A particle in a polyiamond of 44 triangles

·· ·· ·· ▲A ▼B ·· ·· ▲C ·· ▲D ▼E ··
·· ▼F ▲G ▼H ▲I ▼J ▲K ▼L ▲M ▼N ▲O ··
·· ▲P ▼Q ▲R ▼S ▲T ▼U ▲V ▼W ▲X ·· ··
▲Y ▼Z ▲a ▼b ▲c ▼d ▲e ▼f ▲g ▼h ▲i ▼j
▼k ·· ▼l ▲m ▼n ▲o ▼p ▲q ·· ·· ·· ··
·· ·· ·· ·· ·· ▼r ·· ·· ·· ·· ·· ··

These equilateral triangles of side 1 are joined along their common edges. Bound the lowest eigenvalue λ₁ of the continuum −∇² with hard walls. Then enclose the next levels.

Bounds are rounded outwards (lower ones down, upper ones up), and the tabulated levels μ are rounded down. Gaps and ratios come from the printed bounds.

The area is 11√3, so Faber–Krahn gives λ₁ ≥ 0.9535. Along the three lattice directions, chord lengths ℓ are at most (6, 6, 5) in e; (6, 5, 5) in c and d; (5, 5, 5) in G, H, Q and T. Each chord costs at least π²/ℓ², |∇ψ|² is 2/3 of the three squared derivatives' sum, and no triangle, listed or not, has a smaller Σ1/ℓ² than the first, so λ₁ ≥ (2π²/3)(1/36 + 1/36 + 1/25) ≥ 0.6287.

Crouzeix–Raviart functions are linear on each triangle and match only at edge midpoints. Their lowest level μ obeys μu = 16u − 4s, where s sums u over the other edges of an edge's two triangles. By Collatz–Wielandt, the largest s/u for any positive u on the 52 inner edges bounds μ from below:

edge | u | s | s/u ≤
AB | 7 | 26 | 3.715
AH | 26 | 7 + 39 + 50 = 96 | 3.693
CL | 24 | 49 + 40 = 89 | 3.709
DE | 4 | 13 | 3.250
DN | 13 | 4 + 30 + 12 = 46 | 3.539
FG | 23 | 39 + 45 = 84 | 3.653
GH | 39 | 26 + 23 + 45 + 50 = 144 | 3.693
GQ | 45 | 23 + 39 + 38 + 67 = 167 | 3.712
HI | 50 | 26 + 39 + 46 + 74 = 185 | 3.700
IJ | 46 | 50 + 74 + 45 = 169 | 3.674
IS | 74 | 50 + 46 + 85 + 94 = 275 | 3.717
JK | 45 | 46 + 49 + 71 = 166 | 3.689
KL | 49 | 24 + 45 + 71 + 40 = 180 | 3.674
KU | 71 | 45 + 49 + 92 + 78 = 264 | 3.719
LM | 40 | 24 + 49 + 30 + 44 = 147 | 3.675
MN | 30 | 13 + 40 + 44 + 12 = 109 | 3.634
MW | 44 | 40 + 30 + 60 + 33 = 163 | 3.705
NO | 12 | 13 + 30 = 43 | 3.584
PQ | 38 | 45 + 26 + 67 = 138 | 3.632
PZ | 26 | 38 + 19 + 38 = 95 | 3.654
QR | 67 | 45 + 38 + 85 + 80 = 248 | 3.702
RS | 85 | 74 + 67 + 80 + 94 = 315 | 3.706
Rb | 80 | 67 + 85 + 63 + 81 = 296 | 3.700
ST | 94 | 74 + 85 + 92 + 97 = 348 | 3.703
TU | 92 | 71 + 94 + 97 + 78 = 340 | 3.696
Td | 97 | 94 + 92 + 89 + 85 = 360 | 3.712
UV | 78 | 71 + 92 + 60 + 67 = 290 | 3.718
VW | 60 | 44 + 78 + 67 + 33 = 222 | 3.700
Vf | 67 | 78 + 60 + 69 + 42 = 249 | 3.717
WX | 33 | 44 + 60 + 17 = 121 | 3.667
Xh | 17 | 33 + 19 + 11 = 63 | 3.706
YZ | 19 | 26 + 6 + 38 = 70 | 3.685
Yk | 6 | 19 | 3.167
Za | 38 | 26 + 19 + 63 + 33 = 141 | 3.711
ab | 63 | 80 + 38 + 33 + 81 = 232 | 3.683
al | 33 | 38 + 63 + 19 = 120 | 3.637
bc | 81 | 80 + 63 + 89 + 68 = 300 | 3.704
cd | 89 | 97 + 81 + 68 + 85 = 331 | 3.720
cn | 68 | 81 + 89 + 36 + 46 = 252 | 3.706
de | 85 | 97 + 89 + 69 + 61 = 316 | 3.718
ef | 69 | 67 + 85 + 61 + 42 = 255 | 3.696
ep | 61 | 85 + 69 + 43 + 28 = 225 | 3.689
fg | 42 | 67 + 69 + 19 = 155 | 3.691
gh | 19 | 17 + 42 + 11 = 70 | 3.685
hi | 11 | 17 + 19 + 3 = 39 | 3.546
ij | 3 | 11 | 3.667
lm | 19 | 33 + 36 = 69 | 3.632
mn | 36 | 68 + 19 + 46 = 133 | 3.695
no | 46 | 68 + 36 + 43 + 24 = 171 | 3.718
op | 43 | 61 + 46 + 24 + 28 = 159 | 3.698
or | 24 | 46 + 43 = 89 | 3.709
pq | 28 | 61 + 43 = 104 | 3.715

So μ ≥ 16 − 4×331/89 = 100/89, from cd. Liu's bound 1/λ₁ ≤ 1/μ + (0.1893h)² allows for what such functions miss on triangles of side h. With h = 1 it gives λ₁ ≥ 1.080. From above, take a continuous piecewise linear ψ with these values on the lattice with h = 1/2, where dots lie on the wall:

                 ·   ·   ·       ·       ·   ·   ·
               ·   0   ·       ·   ·   ·   0   ·
     ·   ·   ·   3   ·   ·   ·   2   ·   1   ·
       ·   2   6   8   8   8   7   5   2   1   ·
         ·   7  12  15  15  14  11   6   ·   ·   ·
       ·   7  13  18  19  18  15  10   5   ·
     ·   5  11  17  20  20  17  12   7   3   ·   ·   ·
   ·   2   7  13  17  18  16  11   6   3   1   0   ·
 ·   0   ·   6  11  14  13   9   ·   ·   ·   ·   ·
   ·   ·   ·   4   7   8   6   3   ·
     ·       ·   ·   ·   3   ·   ·   ·
                       ·   ·
                         ·

With Σψ² = 6668 and Σψψ′ = 18199 over neighbouring pairs, λ₁ ≤ 32(20004 − 18199)/(20004 + 18199) ≤ 1.512. On finer meshes, the same two methods give:

h | edges | μ | lower | upper | gap/upper | time
1/2 | 236 | 1.3188 | 1.303 | 1.501 | 13% | 10 ms
1/4 | 1000 | 1.3665 | 1.362 | 1.435 | 5.1% | 20 ms
1/8 | 4112 | 1.3852 | 1.384 | 1.412 | 2.0% | 70 ms
1/16 | 16672 | 1.3927 | 1.392 | 1.404 | 0.85% | 1.5 s (also bounding λ₂ to λ₉)

The finest mesh also proves λ₂ ≥ ρ = 2.95. For a normalized trial state u of energy Λ < ρ and a field σ with div σ = −Λu, let η² = ∫|σ − ∇u|². Lehmann–Goerisch gives 1/λ₁ ≤ 1/Λ + ρη²/(Λ²(ρ − Λ)).

degree | triangles | η² | lower | upper Λ | gap/upper | time
2 | 176 | 0.021 | 1.373 | 1.413 | 2.8% | 20 ms
4 | 176 | 0.0052 | 1.3913 | 1.4012 | 0.71% | 40 ms
2 | 408, graded | 0.00276 | 1.3951 | 1.4004 | 0.38% | 30 ms
4 | 640, graded | 2.44×10⁻⁵ | 1.397922 | 1.397969 | 0.0034% | 0.1 s

With λ₆ ≥ 6.94 and five trial states of degree 4, the matrix form of the same bound gives:

level | Liu, h = 1/16 | lower | upper | upper over λ₁'s
2 | 2.952 | 2.96394 | 2.96413 | 2.12
3 | 3.825 | 3.84245 | 3.84274 | 2.75
4 | 5.152 | 5.17732 | 5.17816 | 3.70
5 | 6.134 | 6.1600 | 6.1617 | 4.41